Gap of a frustration-free condensate with 4 modes

N bosons with annihilators a, b, c, d have the Hamiltonian H/N, where H = 2B₁†B₁ + B₂†B₂ + 2B₃†B₃ + B₄†B₄ + B₅†B₅ + B₆†B₆ and
B₁ = ab − 2ac
B₂ = ac − ad
B₃ = b² − 2bc
B₄ = b² − 4c²
B₅ = bc − bd
B₆ = bd − 2d²
Bound the least nonzero level Δ as N → ∞.

All bounds are rounded outwards (lower ones down, upper ones up). The percentage width comes from the printed bounds.

H is a sum of positive terms hᵢⱼ, one for each pair of particles. On monomials in the creation operators it acts by differentiation, and is an integer matrix. It conserves n(b) + n(c) + n(d). Two particles: H = [[2,−4,0], [−4,9,−1], [0,−1,1]] on ab,ac,ad; H = [[6,−4,0,−8,0], [−8,9,−1,0,0], [0,−1,2,0,−4], [−8,0,0,32,0], [0,0,−2,0,8]] on b²,bc,bd,c²,d²; and H = 0 on any other pair. So a pair term has norm at most 34.362.

Upper bounds. A condensate φ on which every B vanishes has zero energy. Move one boson to an eigenvector of the weighted sum of ∇B∇Bᵀ/|φ|². That state is an eigenstate of H/N up to an error of order 1/√N, so each nonzero eigenvalue x is at least Δ. A search for condensates with low x gave these examples. By amplitudes a:b:c:d,
1:0:0:0 has [[0,0,0,0], [0,2,−4,0], [0,−4,9,−1], [0,0,−1,1]], x²(x² − 12x + 12) = 0, so Δ ≤ 6 − 2√6 ≤ 1.10103.
0:2:1:1 has [[0,0,0,0], [0,25,−48,−2], [0,−48,100,−4], [0,−2,−4,8]]/6, x²(6x² − 133x + 196) = 0, so Δ ≤ 1.588.
12:2:1:1 has [[0,0,0,0], [0,313,−624,−2], [0,−624,1396,−148], [0,−2,−148,152]]/150, x²(3750x² − 46525x + 47572) = 0, so Δ ≤ 1.125.
2:2:1:1 has [[0,0,0,0], [0,33,−64,−2], [0,−64,136,−8], [0,−2,−8,12]]/10, x²(50x² − 905x + 1176) = 0, so Δ ≤ 1.410.
1:2:1:1 has [[0,0,0,0], [0,27,−52,−2], [0,−52,109,−5], [0,−2,−5,9]]/7, x²(49x² − 1015x + 1434) = 0, so Δ ≤ 1.526.

Lower bounds. H² sums products of pair terms that coincide (≥ 0), share one particle (T) or are disjoint (R ≥ 0). If T + tR ≥ κH for n particles and some fixed t, averaging over the n-subsets of N particles gives T + tR(n − 3)/(N − 3) ≥ κH(N − 2)/(n − 2). For large N the left side is at most H², so Δ ≥ κ/(n − 2). For n = 3, κ is the least generalized eigenvalue away from the zero mode. On the classes of connected states on which H acts:
a²b,a²c,a²d: H = [[4,−8,0], [−8,18,−2], [0,−2,2]], T = [[40,−88,8], [−88,196,−20], [8,−20,4]], κ² − 12κ + 12 = 0, κ = 6 − 2√6
ab²,abc,abd,ac²,acd,ad²: H = [[10,−8,0,−8,0,0], [−16,20,−2,−8,0,0], [0,−2,5,0,−4,−4], [−8,−4,0,50,−1,0], [0,0,−4,−2,10,−2], [0,0,−2,0,−1,10]], T = [[120,−104,8,−112,8,0], [−208,332,−29,−408,12,4], [16,−29,18,24,−12,−20], [−112,−204,12,1314,−50,2], [16,12,−12,−100,20,−4], [0,2,−10,2,−2,34]], 2944κ⁵ − 138800κ⁴ + 1837699κ³ − 7562930κ² + 9163864κ + 227968 = 0, κ = −0.02438
b³,b²c,b²d,bc²,bcd,bd²,c³,c²d,cd²,d³: H = [[18,−8,0,−8,0,0,0,0,0,0], [−24,24,−2,−8,0,0,−24,0,0,0], [0,−2,10,0,−4,−4,0,−8,0,0], [−24,−8,0,50,−1,0,0,0,0,0], [0,0,−8,−2,11,−2,0,0,−4,0], [0,0,−4,0,−1,12,0,0,0,−12], [0,−8,0,0,0,0,96,0,0,0], [0,0,−8,0,0,0,0,32,0,0], [0,0,0,0,−2,0,0,0,8,0], [0,0,0,0,0,−4,0,0,0,24]], T = [[312,−152,8,−176,8,0,192,0,0,0], [−456,668,−46,−344,12,4,−1968,16,0,0], [24,−46,58,24,−20,−48,48,−32,16,48], [−528,−344,24,1442,−50,2,0,0,0,0], [48,24,−40,−100,38,8,0,0,−36,12], [0,4,−48,2,4,112,0,32,4,−312], [192,−656,16,0,0,0,6144,0,0,0], [0,16,−32,0,0,32,0,0,0,0], [0,0,16,0,−18,4,0,0,0,0], [0,0,16,0,2,−104,0,0,0,408]], κ = −2.412
That proves nothing.
For n = 4, t = 1, κ is the least generalized eigenvalue away from the zero mode. On the classes of connected states on which H acts:
a³b,a³c,a³d: H = [[6,−12,0], [−12,27,−3], [0,−3,3]], T + R = [[120,−264,24], [−264,588,−60], [24,−60,12]], κ² − 24κ + 48 = 0, κ = 12 − 4√6
a²b²,a²bc,a²bd,a²c²,a²cd,a²d²: H = [[14,−12,0,−8,0,0], [−24,31,−3,−16,0,0], [0,−3,8,0,−8,−4], [−8,−8,0,68,−2,0], [0,0,−8,−4,20,−4], [0,0,−2,0,−2,12]], T + R = [[336,−328,24,−160,16,0], [−656,1036,−86,−1280,48,8], [48,−86,88,80,−128,−24], [−160,−640,40,3344,−156,8], [32,48,−128,−312,280,−56], [0,4,−12,8,−28,80]], κ = 1.512
the 10 states connected to ab³: κ = 1.195
the 15 states connected to b⁴: κ = 1.080
So Δ ≥ 0.540.

Lower bounds on Δ as n grows. Knabe's version uses only the n-particle gap ε and the pair term's norm, and the other columns are κ/(n − 2):
n | largest matrix | gap ε of H ≥ | Knabe (ε − 34.362)/(n − 2) | t = 0 | t = 1 | t = 100 | seconds
3 | 10 | 2.12 | none | fails (≈ −2.4) | fails (≈ −2.4) | fails (≈ −2.4) | 0.02
4 | 15 | 3.303 | none | fails (≈ −0.21) | 0.540 | 1.10102 | 0.04
5 | 21 | 4.404 | none | 0.542 | 0.776 | 1.10102 | 0.06
7 | 36 | 6.606 | none | 0.692 | 0.962 | 1.10102 | 0.07
10 | 66 | 9.909 | none | 0.783 | 1.058 | 1.10102 | 0.1
15 | 136 | 15.41 | none | 0.846 | 1.0984 | 1.10102 | 0.4
25 | 351 | 26.42 | none | 0.893 | 1.10102 | 1.10102 | 3

So 1.10102 ≤ Δ ≤ 1.10103, a width of under 0.001% of the upper bound. A worst state (uncertified) at n = 25, t = 100 has mean composition 96:1:≈0:3%, against 100:0:0:0% for the best condensate above.